³⁵S in the d5/2–s1/2–d3/2 shell model with pairing and quadrupole forces, spin 5/2

³⁵S is modelled as eight protons and eleven neutrons outside an inert ¹⁶O core, in the finite basis of the orbits 0d5/2, 1s1/2 and 0d3/2 at ε = 0, 0.9 and 5.1 MeV. They interact only through isovector pairing of time-reversed states, with G = 0.5 MeV (so that a J = 0 pair in one orbit gains (j + ½)G), and the force −0.2 MeV·(r₁r₂/b²)² P₂(cos θ₁₂) between distinct nucleons, for oscillator orbitals of length b. Bound E, the lowest of the 177 levels with spin I = 5/2.

Bounds are rounded outwards (lower ones down, upper ones up). Gaps come from the printed numbers, and each set of other percentages is rounded to sum to 100%, counting any unlisted rest.

Diagonal elements of the interaction V, in MeV:
d5/2–d5/2, J = 0…5: −2.06, −0.37, −0.06, 0.23, 0.28, −0.20
d5/2–s1/2, J = 2, 3: 0.08, −0.40 (T = 0) and −0.08, 0.40 (T = 1)
d5/2–d3/2, J = 1…4: −0.43, 0.15, 0.22, −0.20 (T = 0) and −0.35, −0.04, 0.40, −0.08 (T = 1)
s1/2–s1/2, J = 0, 1: −0.50, 0
s1/2–d3/2, J = 1, 2: −0.40, −0.08 (T = 0) and 0.40, 0.08 (T = 1)
d3/2–d3/2, J = 0…3: −1.49, −0.10, 0.29, −0.10
Between J = 0 pairs in d5/2, s1/2, d3/2, V ≈ [−2.06, −1.56, −1.40; −1.56, −0.50, −1.27; −1.40, −1.27, −1.49].

Average over all determinants of protons (d5/2)⁶ (s1/2)², neutrons (d5/2)⁶ (s1/2)² (d3/2)³. Pair counts times means of the unrounded V, isospin 0 then 1, are 21·(−0.080) + 45·0.012 for d5/2–d5/2, 12·(−0.200) + 36·0.200 for d5/2–s1/2, 9·(−0.035) + 27·0.035 for d5/2–d3/2, 3·0 + 3·(−0.500) for s1/2–s1/2, 3·(−0.200) + 9·0.200 for s1/2–d3/2 and 3·(−0.003) for d3/2–d3/2. With Σε = 18.9, this centroid, taken without regard to spin, is 22.88.

H is the sum over 171 pairs of V + (ε₁ + ε₂)/18, whose lowest eigenvalues, with their (J, T), are at least −4.090 (0, 1), −1.144 (1, 0), −0.857 (3, 0) and −0.769 (2, 1). So E ≥ 171·(−4.090) ≥ −699.39. By Sasaki's bound one pair state holds at most (19 − 1)/2 = 9 pairs, so filling the multiplets gives E ≥ 27·(−4.090) + 27·(−1.144) + 63·(−0.857) + 54·(−0.769) ≥ −236.84.

Minimizing ⟨H⟩ over two-body density matrices that obey necessary conditions gives a lower bound. Coupled to good angular momentum, the matrix has 63 entries, with ⟨I²⟩ = 35/4 (which fixes the spin only on average) and ⟨T²⟩ ≥ 15/4. D, Q and G require ⟨O†O⟩ ≥ 0 for O = aa, a†a† and a†a, and T1 and T2 require ⟨O†O + OO†⟩ ≥ 0 for a†a†a† and a†a†a, in blocks labelled by the rank and isospin of O. Where a row's optimum clearly violates a block not yet imposed, one is named. The last row gives up isospin averaging, to fix exactly Z = 8 valence protons.
conditions | blocks, largest size | E ≥ | gap | violated eigenvalue | time
D | 10, 5 | −415.43 | 10327% | G(1, 0): −28 | 30 ms
DQ | 20, 5 | 8.98 | 388% | G(1, 0): −0.79 | 40 ms
DG | 22, 8 | 17.00 | 200% | Q(1, 0): −0.23 | 80 ms
DQG | 32, 8 | 20.58 | 116% | T2(3/2, 1/2): −0.080 | 0.1 s
+T1 | 45, 22 | 20.64 | 115% | T2(3/2, 1/2): −0.057 | 0.2 s
+T2 | 60, 66 | 21.58 | 93% | – | 1 s
+sharp Z | 64, 130 | 22.54 | 70% | – | 25 s
From above, diagonalization (579 states, 0.2 s) gives 25.53. So 22.54 ≤ E ≤ 25.53 MeV, with the lower bound from the +sharp Z row, whose own certificate isn't printed. Gaps to that upper bound are shares of 4.27 MeV, the depth of V's lowest eigenvalue.

In the trial state, the DQG certificate's squares make up its gap of 4.95 MeV (G 81%, Q 19%). Of its 12 G blocks, these matter most. Listed, from unrounded values, are the lowest eigenvalue at the DQ optimum, the MeV lost if the block is dropped, its squares' value in the trial state, and the main transitions in its leading square.
block | eigenvalue | loss | value | transitions
(1, 0) | −0.79 | 1.7 | 0.94 | 63% d3/2→d5/2, 19% s1/2→s1/2, 10% d5/2→d5/2
(3, 0) | −0.79 | 0.83 | 2.08 | 56% s1/2→d5/2, 24% d5/2→s1/2, 20% d3/2→d3/2
(2, 0) | −0.75 | 0.37 | 0.79 | 73% d3/2→d5/2, 9% s1/2→d5/2, 7% d5/2→s1/2
(1, 1) | −0.20 | 0.0089 | 0.18 | 63% d3/2→d5/2, 29% d5/2→d5/2, 7% s1/2→s1/2

The orbits' occupations (uncertified), and the number of pairs in the fullest J = 0 isotriplet:
optimum | d5/2 | s1/2 | d3/2 | pairs
DQ | 10.20 | 3.05 | 5.75 | 8.57
DQG | 11.59 | 3.67 | 3.74 | 3.34
+T1 | 11.51 | 3.66 | 3.83 | 3.39
+T2 | 11.55 | 3.73 | 3.72 | 3.14
diagonalization | 11.86 | 3.02 | 4.12 | 2.96

With ⟨H⟩ ≤ 25.53 added, the last rung proves that the lowest state has, on average, 10.25 to 12.00 nucleons in d5/2, 2.41 to 4.00 in s1/2 and 3.15 to 5.32 in d3/2.